Classical spins with off-diagonal terms on the pyrochlore lattice, with J₁, Γ₁ and J₂

The infinite pyrochlore lattice has sites (0,0,0), (1,1,0), (1,0,1), (0,1,1), repeated with periods (2,2,0), (2,0,2) and (0,2,2), with metric R² = x² + y² + z². Each site has a classical unit vector S in three dimensions, and each pair of class 1 has the energy J₁ S·S′ − Γ₁ n_αn_β(S_αS′_β + S_βS′_α) and each pair of class 2 has the energy J₂ S·S′. For the separation (x, y, z) from S to S′, n is the shortest integer vector along it, and α, β are the axes on which n is not zero.

class | R² | example | pairs per site
1 | 2 | (0,0,0) to (1,1,0) | 3
2 | 6 | (0,0,0) to (2,−1,1) | 6

Bound the ground-state energy per site, E₀, for (J₁, Γ₁, J₂) = (6, 5, −2), (2, −3, −3), (−2, 4, 3) and (−6, −6, −1).

Decimal bounds are rounded outwards (lower ones down, upper ones up). Gaps come from the printed bounds.

The Luttinger–Tisza method relaxes |S| = 1 on every site to ⟨|S|²⟩ = 1 on average. The energy is then a quadratic form in Fourier modes, so E₀ ≥ min λ(k), where λ is the lowest eigenvalue of Λ = ½ Σ M e^(ik·r), summed over the separations r from one sublattice to another, with M the matrix of a bond S·MS′. Here k·r = ux + vy + wz, and the sublattices are those of (0,0,0), (0,1,1), (1,0,1) and (1,1,0). The nonzero upper entries are
Λ(1x,2x) = Λ(1y,2y) = Λ(1z,2z) = J₁ cos(v+w) + J₂(cos(2u+v−w) + cos(2u−v+w))
Λ(1x,3x) = Λ(1y,3y) = Λ(1z,3z) = J₁ cos(u+w) + J₂(cos(u+2v−w) + cos(u−2v−w))
Λ(1x,3z) = Λ(1z,3x) = −Γ₁ cos(u+w)
Λ(1x,4x) = Λ(1y,4y) = Λ(1z,4z) = J₁ cos(u+v) + J₂(cos(u−v+2w) + cos(u−v−2w))
Λ(1x,4y) = Λ(1y,4x) = −Γ₁ cos(u+v)
Λ(1y,2z) = Λ(1z,2y) = −Γ₁ cos(v+w)
Λ(2x,3x) = Λ(2y,3y) = Λ(2z,3z) = J₁ cos(u−v) + J₂(cos(u+v+2w) + cos(u+v−2w))
Λ(2x,3y) = Λ(2y,3x) = Γ₁ cos(u−v)
Λ(2x,4x) = Λ(2y,4y) = Λ(2z,4z) = J₁ cos(u−w) + J₂(cos(u+2v+w) + cos(u−2v+w))
Λ(2x,4z) = Λ(2z,4x) = Γ₁ cos(u−w)
Λ(3x,4x) = Λ(3y,4y) = Λ(3z,4z) = J₁ cos(v−w) + J₂(cos(2u+v+w) + cos(2u−v−w))
Λ(3y,4z) = Λ(3z,4y) = Γ₁ cos(v−w)

Symmetric points of the zone, with some exact eigenvalues, are:
k₁ = (0°, 0°, 0°): −J₁ − Γ₁ − 2J₂ (×5), 2Γ₁ − J₁ − 2J₂, and six more
k₂ = (90°, 0°, 0°): J₁ − Γ₁ − 2J₂ (×2), J₁ − 2J₂ (×2), J₁ + Γ₁ − 2J₂ (×2), 2J₂ − J₁ − Γ₁ (×2), 2J₂ − J₁ (×2), Γ₁ + 2J₂ − J₁ (×2)
k₃ = (90°, 45°, 0°): J₁ − Γ₁ − 2J₂ (×2), J₁ − 2J₂ (×2), J₁ + Γ₁ − 2J₂ (×2), 2J₂ − J₁ − Γ₁ (×2), 2J₂ − J₁ (×2), Γ₁ + 2J₂ − J₁ (×2)
k₄ = (45°, 45°, 45°): −J₁ − Γ₁ (×3), 0 (×3), and six more

For (6, 5, −2), the largest singular value of M is 11 in class 1 and 2 in class 2, so term by term E₀ ≥ −3·11 − 6·2 = −45.
In floating point, λ = −7, −15, −15, −11 at the symmetric points. The least found is −15.3458, at k = (90°, 18.6°, 18.6°). A grid of N steps along each reciprocal period misses at most B(2π/N)²/8, where B sums bounds on Λ's second derivatives in those phases. With B = 30, the grids N = 8, 64, 8192 (refined only where needed, in interval arithmetic) have the least λ = −15.2973, −15.3433, −15.34578, and so prove E₀ ≥ −17.7, −15.380, −15.3458, in 30 s. The eigenvector there would need |S|² = (1.63, 1.63, 0.37, 0.37) on the sublattices.
Coplanar spins with periods (2,0,2), (2,0,−2), (0,4,0), pointing along [1,0,−1] at (0,0,0), (3,2,1); [1,0,1] at (1,1,0), (2,3,1); [−1,0,1] at (1,0,1), (2,2,0); [−1,0,−1] at (0,1,1), (3,3,0), have energies per site, coupling by coupling, of (−6, −5, −4) and E = −15. So −15.3458 ≤ E₀ ≤ −15. Relative to the size of the upper bound, the gaps were 200% (terms) and 2.3% (Luttinger–Tisza).

For (2, −3, −3), the largest singular value of M is 5 in class 1 and 3 in class 2, so term by term E₀ ≥ −3·5 − 6·3 = −33.
Here λ = −13.2621, −11, −11, −7.2749 at the symmetric points. The least found is −13.2621, at k₁. With B = 105/4, the grids N = 8, 64, 8192 each have the least λ = −13.26209, and so prove E₀ ≥ −15.3, −13.294, −13.2621, in 1 s.
Noncoplanar spins with periods (2,2,0), (2,0,2), (0,2,2), pointing along [−403,−403,1917] at (0,0,0); [403,403,1917] at (1,1,0); [−403,403,1917] at (1,0,1); [403,−403,1917] at (0,1,1), have energies (5.35032, −2.56145, −16.05095) and E ≤ −13.2620. So −13.2621 ≤ E₀ ≤ −13.2620. The gaps were 149% (terms) and 0.00075% (Luttinger–Tisza, all from the grid and rounding).

For (−2, 4, 3), the largest singular value of M is 6 in class 1 and 3 in class 2, so term by term E₀ ≥ −3·6 − 6·3 = −36.
Here λ = −8, −12, −12, −7.4031 at the symmetric points. The least found is −12.0795, at k = (90°, 11.7°, 11.7°). With B = 27, the grids N = 8, 64, 8192 have the least λ = −12, −12.0790, −12.07949, and so prove E₀ ≥ −14.1, −12.112, −12.0795, in 40 s. The eigenvector there would need |S|² = (0.07, 0.07, 1.93, 1.93) on the sublattices.
Coplanar spins with periods (2,0,2), (2,0,−2), (0,4,0), pointing along [1,0,1] at (0,0,0), (1,0,1); [−1,0,1] at (1,1,0), (0,1,1); [−1,0,−1] at (2,2,0), (3,2,1); [1,0,−1] at (3,3,0), (2,3,1), have energies (−2, −4, −6) and E = −12. So −12.0795 ≤ E₀ ≤ −12. The gaps were 200% (terms) and 0.66% (Luttinger–Tisza).

For (−6, −6, −1), the largest singular value of M is 12 in class 1 and 1 in class 2, so term by term E₀ ≥ −3·12 − 6·1 = −42.
Here λ = −26.5242, −10, −10, −20.4853 at the symmetric points. The least found is −26.5242, at k₁. With B = 27, the grids N = 8, 64, 8192 each have the least λ = −26.52417, and so prove E₀ ≥ −28.7, −26.557, −26.5242, in 2 s.
Noncoplanar spins with periods (2,2,0), (2,0,2), (0,2,2), pointing along [1917,−403,−403] at (0,0,0); [1917,−403,403] at (1,1,0); [1917,403,−403] at (1,0,1); [1917,403,403] at (0,1,1), have energies (−16.0509, −5.1229, −5.3503) and E ≤ −26.5241. So −26.5242 ≤ E₀ ≤ −26.5241. The gaps were 58% (terms) and 0.00038% (Luttinger–Tisza, all from the grid and rounding).